Is there a complete gap above band 2 of an orthorhombic lattice with space group Pmc2₁?

An atom in the infinite continuum has H = −∇² + V with

V = −1.5 cos x − cos y − 1.5 sin y sin z + 1.5 cos x sin y cos z.

The coordinates are the phases bᵢ·r of the cell's reciprocal basis, so ∇² = ∂x² + 1.5∂y² + 2∂z², with energies in units of ħ²b₁²/2m. Reciprocal vectors G = (h, j, l) have integer entries, and |G|² = h² + 1.5j² + 2l². Bound Δ = min E₃(k) − max E₂(k), over the whole Brillouin zone of the primitive cell.

Bounds are rounded outwards (lower ones down, upper ones up), and squared distances are rounded up. Percentages and bounds on Δ come from the printed numbers, unless marked “before rounding” or “by slope”.

Term by term V ≥ −(1.5×1 + 1×1 + 1.5×1 + 1.5×1) = −5.5, and subdividing the cell proves V ≥ v = −3.85. Treated as separate oscillators (uncertified), the wells give Δ ≈ 2.2.

well at (in units of π) | per primitive cell | V | curvatures κ | quanta √(2κ) | lowest level
(0, 0.36, 3/4) | 2 | −3.85 | 2.46, 3.52, 3.84 | 2.22, 2.65, 2.77 | −0.03

Symmetry and time reversal leave 1/8 of the zone, a polyhedron with corners Γ = (0, 0, 0), X = (1/2, 0, 0), Y = (0, 1/2, 0), Z = (0, 0, 1/2), S = (1/2, 1/2, 0), U = (1/2, 0, 1/2), T = (0, 1/2, 1/2) and R = (1/2, 1/2, 1/2), where |k|² ≤ 9/8. Plane waves up to a cutoff give upper bounds. On the rest H(k) ≥ d(G) = (|G| − |k|max)² − 3.85. If every d exceeds 0.9, subtracting Σ V|G⟩⟨G|V/(d − 0.9) over them (Schur) gives a lower matrix, whose levels below 0.9 are lower bounds at every k. Where a coarse search puts the edges, the two matrices give:

G² up to | waves | least d | E₂ at X | E₃ at X
4.5 | 29 | (√5.5 − 1.06)² − 3.85 ≈ −2.2 | ≤ 0.151, no lower bound | ≤ 0.267, no lower bound
9 | 71 | (√9.5 − 1.06)² − 3.85 ≈ 0.2 | ≤ −0.044, no lower bound | ≤ 0.191, no lower bound
15.5 | 149 | (√16 − 1.06)² − 3.85 ≈ 4.8 | [−0.0822, −0.0788] | [0.1822, 0.1840]
23.5 | 273 | (√24 − 1.06)² − 3.85 ≈ 10.9 | [−0.07997, −0.07986] | [0.183403, 0.183429]

With 273 waves, the symmetry points and corners (not all listed) show that Δ ≤ 0.184 + 0.08 = 0.264:

k | levels for V = 0 | lower bands, roughly | E₂ | E₃
Γ | 0, 1 (×2) | −1.20 | [−0.088, −0.087] | [0.378, 0.379]
X | 1/4 (×2), 7/4 (×4) | −1.19 | [−0.080, −0.079] | [0.183, 0.184]
Y | 3/8 (×2), 11/8 (×4) | −1.11 | [−0.390, −0.389] | [0.469, 0.470]
Z | 1/2 (×2), 3/2 (×4) | −0.77 | [−0.774, −0.773] | [0.826, 0.827]
S | 5/8 (×4) | −1.10 | [−0.381, −0.379] | [0.274, 0.275]

In between, use that H(k) − |k|² is affine in k. Cut the domain into six cells and freeze the two lowest states of each centre. Their top Ritz value is at least E₂ and convex in k, so the corners prove E₂ ≤ 0.464:

corners | top Ritz value there
Γ, Z, T, R | 0.424, −0.569, −0.514, −0.378
Γ, Z, U, R | 0.464, −0.647, −0.632, −0.353
Γ, Y, T, R | 0.303, −0.089, −0.430, −0.295
Γ, Y, S, R | 0.299, −0.261, −0.247, −0.091
Γ, X, U, R | 0.356, 0.241, −0.515, −0.275
Γ, X, S, R | 0.273, 0.157, −0.195, −0.123

For E₃, cut the domain afresh, and in each cell add to the lower matrix a large multiple of the projector on the centre's two lowest states. That has rank two, so the least eigenvalue μ is still at most E₃. For any point c, μ − |k − c|² is concave in k, so its least value at the corners bounds the whole cell. With rounded entries this gives E₃ ≥ −0.139:

corners | μ there | c | squared distance to c | least difference
Γ, Z, T, R | 0.363, 0.789, 0.356, 0.325 | (0.26, 0.26, 0.26) | 0.305, 0.285, 0.270, 0.260 | 0.058
Γ, Z, U, R | 0.321, 0.758, 0.565, 0.282 | (0.26, 0.26, 0.26) | 0.305, 0.285, 0.275, 0.260 | 0.016
Γ, Y, T, R | 0.363, 0.454, 0.277, 0.252 | (0.27, 0.27, 0.27) | 0.329, 0.299, 0.259, 0.239 | 0.013
Γ, Y, S, R | 0.321, 0.413, 0.213, 0.045 | (0.31, 0.31, 0.31) | 0.433, 0.343, 0.283, 0.163 | −0.118
Γ, X, U, R | 0.251, 0.166, 0.607, 0.217 | (0.34, 0.24, 0.24) | 0.318, 0.228, 0.248, 0.263 | −0.067
Γ, X, S, R | 0.251, 0.166, 0.257, 0.077 | (0.34, 0.28, 0.28) | 0.390, 0.300, 0.255, 0.195 | −0.139

Conversely, E₂ ≥ −0.07997 at X and E₃ ≤ 0.183429 there too, so Δ ≤ 0.263399. The slack is the distance to that, as a share of its size. Now bisect the worst cell repeatedly, each half keeping its parent's bound if that is better. Here the corner values and distances aren't rounded. For comparison, the last column uses only that √(E + 3.85) has slope at most 1 in k, with at least as many cells.

cells | max E₂ ≤ | min E₃ ≥ | Δ ≥ | slack | time | Δ ≥, by slope
6 + 6 | 0.464 | −0.127 | −0.591 | 324% | 1.3 s | −4.364
8 + 8 | 0.356 | −0.055 | −0.411 | 256% | 2.0 s | −3.982
40 + 40 | 0.071 | 0.162 | 0.091 | 65% | 13 s | −1.994
200 + 200 | −0.0722 | 0.1834 | 0.2556 | 3.0% | 71 s | −0.879
800 + 200 | −0.07985 | 0.18340 | 0.26325 | 0.057% | 110 s | −0.352

So 0.26325 ≤ Δ ≤ 0.263399, and the gap is complete. Before rounding, the cutoff's uncertainty in the two levels behind the upper bound makes up 93% of this interval. Discarding the cells whose bounds rule them out puts the minimum within 0.017 of X, up to symmetry. The oscillator estimate is about 8.4 times the gap.

The same proof at other depths gives:

V scaled by | max E₂ | min E₃ | Δ
0.25 | [1.063, 1.082] | [0.592, 0.599] | [−0.490, −0.464]
0.5 | [0.869, 0.873] | [0.504, 0.516] | [−0.369, −0.353]
0.75 | [0.477, 0.482] | [0.357, 0.366] | [−0.125, −0.111]
1 | [−0.07997, −0.07985] | [0.18340, 0.183429] | [0.26325, 0.263399]

The gap opens between 0.75 and 1 times this depth.